Which solvable potential comes closest to a rounded exponential well in two dimensions?

In the continuum in two dimensions, H = −∇² + V(r) (ħ = 1, mass ½), with V(r) = −15(1 + r)e^(−r). With n radial nodes, bound the levels (n = 0, m = 0), (n = 0, |m| = 1), (n = 1, |m| = 1) and (n = 2, m = 0) by pointwise comparison with solvable potentials. Errors, in brackets, are relative to the binding energy.

Bounds are rounded outwards (lower ones down, upper ones up). Errors and the gap come from the printed numbers.

Let U be V plus the centrifugal term. If U − W ≥ c everywhere, min–max puts each level above c plus W's level, and U − W ≤ c puts it below. Each c is proved in interval arithmetic, for rounded parameters. Only some of the forms tried are listed. On each side the last is the best, leaving aside any that barely improves on a simpler one. Errors are measured from the middle of the node count's interval.

For n = 0, m = 0, U = −15(1 + r)e^(−r) − 0.25/r², and a validated node count gives −10.9432 < E < −10.9431.
- The Coulomb form, W = s(s − 1)/r² − b/r, has the level −b²/(2n + 2s)². With s = 0.5 and b = 1.04: W = −0.25/r² − 1.04/r and U − W ≥ −11.58, tightest at r ≈ 0.48. Adding −(1.04/1)² ≈ −1.08 gives E ≥ −12.7 (16%).
- The Pöschl–Teller form, W = α²s(s − 1)/sinh²(αr) − α²b(b + 1) sech²(αr), has the level −α²(b − s − 2n)² if b > s + 2n. With α = 0.77, s = 0.5 and b = 3.53: W = −0.148225/sinh²(0.77r) − 9.48100461 sech²(0.77r) and U − W ≥ −5.5685, tightest at r ≈ 0 and 0.98. Adding −(0.77·3.03)² ≈ −5.4434 gives E ≥ −11.012 (0.63%).
- From below, the search found no gain from moving s away from 0.5 in the Coulomb form.
- The oscillator form, W = s(s − 1)/r² + b²r², has the level b(4n + 2s + 1). With s = 0.5 and b = 1.91: W = −0.25/r² + 3.6481r² and U − W ≤ −14.449, tightest at r ≈ 0.72. Adding 1.91·2 ≈ 3.820 gives E ≤ −10.62 (3.0%).
- Pöschl–Teller, with α = 0.56, s = 0.5 and b = 6.38: W = −0.0784/sinh²(0.56r) − 14.76566784 sech²(0.56r) and U − W ≤ 0.025, tightest at r ≈ 0.66. Adding −(0.56·5.88)² ≈ −10.843 gives E ≤ −10.81 (1.2%).
- From above, the search found no gain from moving s away from 0.5 in the oscillator form.
The gap is 1.8%. This is how far the two best curves lie from U:
r | 0.11 | 0.3 | 0.63 | 1.1 | 1.6
probability inside r | 2% | 15% | 50% | 87% | 98%
Pöschl–Teller, below | 0.017 | 0.066 | 0.058 | 0.014 | 0.398
Pöschl–Teller, above | 0.257 | 0.140 | 0.002 | 0.209 | 0.690

For n = 0, |m| = 1, U = −15(1 + r)e^(−r) + 0.75/r², and a validated node count gives −7.6283 < E < −7.6282.
- Coulomb, with s = 1.5 and b = 4.84: W = 0.75/r² − 4.84/r and U − W ≥ −6.219, tightest at r ≈ 0.94. Adding −(4.84/3)² ≈ −2.603 gives E ≥ −8.83 (16%).
- Pöschl–Teller, with α = 0.61, s = 1.47 and b = 5.11: W = 0.25708389/sinh²(0.61r) − 11.61774341 sech²(0.61r) and U − W ≥ −2.7373, tightest at r ≈ 0.58 and 1.4. Adding −(0.61·3.64)² ≈ −4.9302 gives E ≥ −7.668 (0.52%).
- Oscillator, with s = 1.5 and b = 1.55: W = 0.75/r² + 2.4025r² and U − W ≤ −13.388, tightest at r ≈ 1.1. Adding 1.55·4 ≈ 6.200 gives E ≤ −7.18 (5.9%).
- Pöschl–Teller, with α = 0.52, s = 1.5 and b = 6.77: W = 0.2028/sinh²(0.52r) − 14.22382416 sech²(0.52r) and U − W ≤ 0.007, tightest at r ≈ 1.0 and 12. Adding −(0.52·5.27)² ≈ −7.510 gives E ≤ −7.50 (1.7%).

For n = 1, |m| = 1, U = −15(1 + r)e^(−r) + 0.75/r², and a validated node count gives −3.3067 < E < −3.3066.
- Pöschl–Teller, with α = 0.53, s = 1.45 and b = 6.33: W = 0.18328725/sinh²(0.53r) − 13.03345101 sech²(0.53r) and U − W ≥ −1.0469, tightest at r ≈ 0.55 and 2.3. Adding −(0.53·2.88)² ≈ −2.3299 gives E ≥ −3.377 (2.1%).
- Kratzer, with s = 3.67 and b = 24.2: W = 9.7989/r² − 24.2/r and U − W ≤ 4.139, tightest at r ≈ 0.93 and 3.6. Adding −(24.2/9.34)² ≈ −6.713 gives E ≤ −2.57 (22%).
- Pöschl–Teller, with α = 0.48, s = 1.5 and b = 7.15: W = 0.1728/sinh²(0.48r) − 13.425984 sech²(0.48r) and U − W ≤ 0.005, tightest at r ≈ 1.6 and 11. Adding −(0.48·3.65)² ≈ −3.070 gives E ≤ −3.06 (7.5%).

For n = 2, m = 0, U = −15(1 + r)e^(−r) − 0.25/r², and a validated node count gives −1.952 < E < −1.951.
- Pöschl–Teller, with α = 0.52, s = 0.5 and b = 6.8: W = −0.0676/sinh²(0.52r) − 14.342016 sech²(0.52r) and U − W ≥ −0.681, tightest at r ≈ 0 and 2.9. Adding −(0.52·2.3)² ≈ −1.430 gives E ≥ −2.12 (8.6%).
- Kratzer, with s = 2.98 and b = 19.9: W = 5.9004/r² − 19.9/r and U − W ≤ 3.221, tightest at r ≈ 0.71 and 4.1. Adding −(19.9/9.96)² ≈ −3.992 gives E ≤ −0.77 (61%).
- Pöschl–Teller, with α = 0.46, s = 0.5 and b = 7.33: W = −0.0529/sinh²(0.46r) − 12.92006324 sech²(0.46r) and U − W ≤ 0.008, tightest at r ≈ 2.0 and ∞. Adding −(0.46·2.83)² ≈ −1.695 gives E ≤ −1.68 (14%).

By these comparisons, the step from (n = 1, |m| = 1) up to (n = 2, m = 0) is between 0.94 and 1.70, which proves their order.